The saturation field of the Hubbard model on the pyrochlore lattice

Spin-½ electrons move on an infinite three-dimensional lattice with sites A, B, C and D in each cell. Each cell's bonds, with the far end's cell offset in brackets, are A–B, A–C, A–D, B–C, B–D, C–D, B–A(1,0,0), C–A(0,1,0), D–A(0,0,1), B–D(1,0,−1), B–C(1,−1,0), C–D(0,1,−1). Each site has six bonds.

  H = −Σ_bonds t T_ij + Σ_sites U d_i,

with T_ij = Σ_σ (c†_iσ c_jσ + h.c.), n_i = n_i↑ + n_i↓ and d_i = n_i↑ n_i↓. Here t = 1 and U = 5. There is n = 1 electron per site. A field adds −ω times the total Sᶻ. What is the least ω = ω_c at which the state with all spins up is a ground state?

Bounds are rounded outwards (lower ones down, upper ones up), and Lanczos's values of Δ up. Percentages come from the printed bounds.

A lower bound on ω_c. The polarized state cannot hop, and is an eigenstate of H with energy 0 per site. If one flipped spin changes H by Δ, a dilute gas of them wins for ω < −Δ. Apply S⁻_A − S⁻_B, summed over the cells R with phase exp(ik·R) at k = (0, 0, 0). Lanczos's recursion from this state has the diagonal elements 0, 5, 5, 5, 5 and squared couplings 16, 18, 31/3, 1957/93. Two vectors give Δ = 2.5 − √(6.25 + 16) ≤ −2.2169, and further ones −2.8675, −3.0051 and −3.0863.
A larger basis has every configuration, up to translation, that H reaches in a few steps from a flip within one site. At k = (0, 0, 0) the proved bounds are:
steps | configurations | ω_c is at least
1 | 28 | 2.4910
2 | 100 | 2.9448
3 | 292 | 3.0777
4 | 604 | 3.1301
The flip can also fall apart. A hole at k = (0, 0, 0) changes H by at most −2.0000, and a distant down electron at k = (0, 0, 0) by at most −1.0000, so ω_c ≥ 3, which is no better.

An upper bound. Spread the terms of one cell of H − ωSᶻ − μ Σ n_i over equivalent places in a cluster operator h. The whole is then a positive sum of symmetric copies of h, so if all spins up is lowest in each, it is an exact ground state. The table has the least ω for which this was proved, with each type of term's total shared equally and with the shares optimized. All sites are equivalent. Sites are named by position, so B100 is site B of cell (1,0,0).
row | sites | bonds | equal weights | optimized | excess over 3.1301 | seconds
(a) | A000 B000 | 1 | 9.758 | 9.758 | 212% | <0.1
(b) | A000 B000 C000 | 3 | 6.170 | 6.170 | 97% | <0.1
(c) | A000 B000 C000 D000 | 6 | 4.849 | 4.849 | 55% | <0.1
(d) | A000 B000 C000 D000 A001 | 7 | 6.391 | 4.785 | 53% | 0.3
(e) | A001 B001 C001 D001 D010 A011 | 9 | 6.432 | 4.663 | 49% | 0.8
(f) | A011 B011 C011 D011 C101 D110 A111 | 12 | 6.018 | 4.398 | 41% | 2

Row (a), with sites numbered from 1 as listed, has bonds 12. At ω = 9.76 and μ = 1.127, take
  h = −12 T_12 + 20(d_1 + d_2)/2 − 4.508(n_1 + n_2)/2 − 39.04(Sᶻ_1 + Sᶻ_2)/2.
All spins up has −24.028. With Sᶻ lower by ½, 1, 3/2, … the lowest levels exceed that by about 0.01, 0.005, 19.53, 39.04. So ω_c ≤ 9.76. The table's 9.758 has a separate certificate, not shown, with less rounded coefficients.

Row (b) has bonds 12 13 23. At ω = 6.17 and μ = 1.363, take
  h = −12(T_12 + T_13 + T_23)/3 + 20(d_1 + d_2 + d_3)/3 − 5.452(n_1 + n_2 + n_3)/3 − 24.68(Sᶻ_1 + Sᶻ_2 + Sᶻ_3)/3.
All spins up has −17.792. The levels exceed that by about 0.96, 0.0004, 0.008, 8.23, 17.42, 24.68. So ω_c ≤ 6.17.

Row (d) has bonds 12 13 14 23 24 34 45. At ω = 4.79 and μ = 0.984, take
  h = −5.761(T_12 + T_13 + T_23)/3 − 5.952(T_14 + T_24 + T_34)/3 − 0.287 T_45 + 14.077(d_1 + d_2 + d_3)/3 + 5.873 d_4 + 0.05 d_5 − 2.407(n_1 + n_2 + n_3)/3 − 1.43 n_4 − 0.099 n_5 − 14.117(Sᶻ_1 + Sᶻ_2 + Sᶻ_3)/3 − 4.856 Sᶻ_4 − 0.187 Sᶻ_5.
All spins up has −13.516. The levels exceed that by about 0.002, 0.005, 0.007, 0.02, 0.18, 0.84, 5.13, 9.70, 14.95, 19.16. So ω_c ≤ 4.79. The table's 4.785 has a separate certificate.

Row (e) has bonds 12 13 14 23 24 34 35 36 56. At ω = 4.67 and μ = 0.988, take
  h = −5.145(T_12 + T_14 + T_24)/3 − 5.565(T_13 + T_23 + T_34)/3 − 0.996(T_35 + T_36)/2 − 0.294 T_56 + 12.796(d_1 + d_2 + d_4)/3 + 6.71 d_3 + 0.494(d_5 + d_6)/2 − 2.002(n_1 + n_2 + n_4)/3 − 1.763 n_3 − 0.187(n_5 + n_6)/2 − 12.445(Sᶻ_1 + Sᶻ_2 + Sᶻ_4)/3 − 4.954 Sᶻ_3 − 1.281(Sᶻ_5 + Sᶻ_6)/2.
All spins up has −13.292. The levels exceed that by about 0.003, 0.005, 0.007, 0.13, 0.13, 0.22, 0.80, 1.95, 5.80, 9.78, 15.04, 18.68. So ω_c ≤ 4.67. The table's 4.663 has a separate certificate.

Row (f) is best, and equal weights reach only 4.849. Result: 3.1301 ≤ ω_c ≤ 4.398. So no larger complex can lie more than 1.2679 per flip below the best of the trial states. The upper bound comes from row (f), by a separate certificate that is not shown.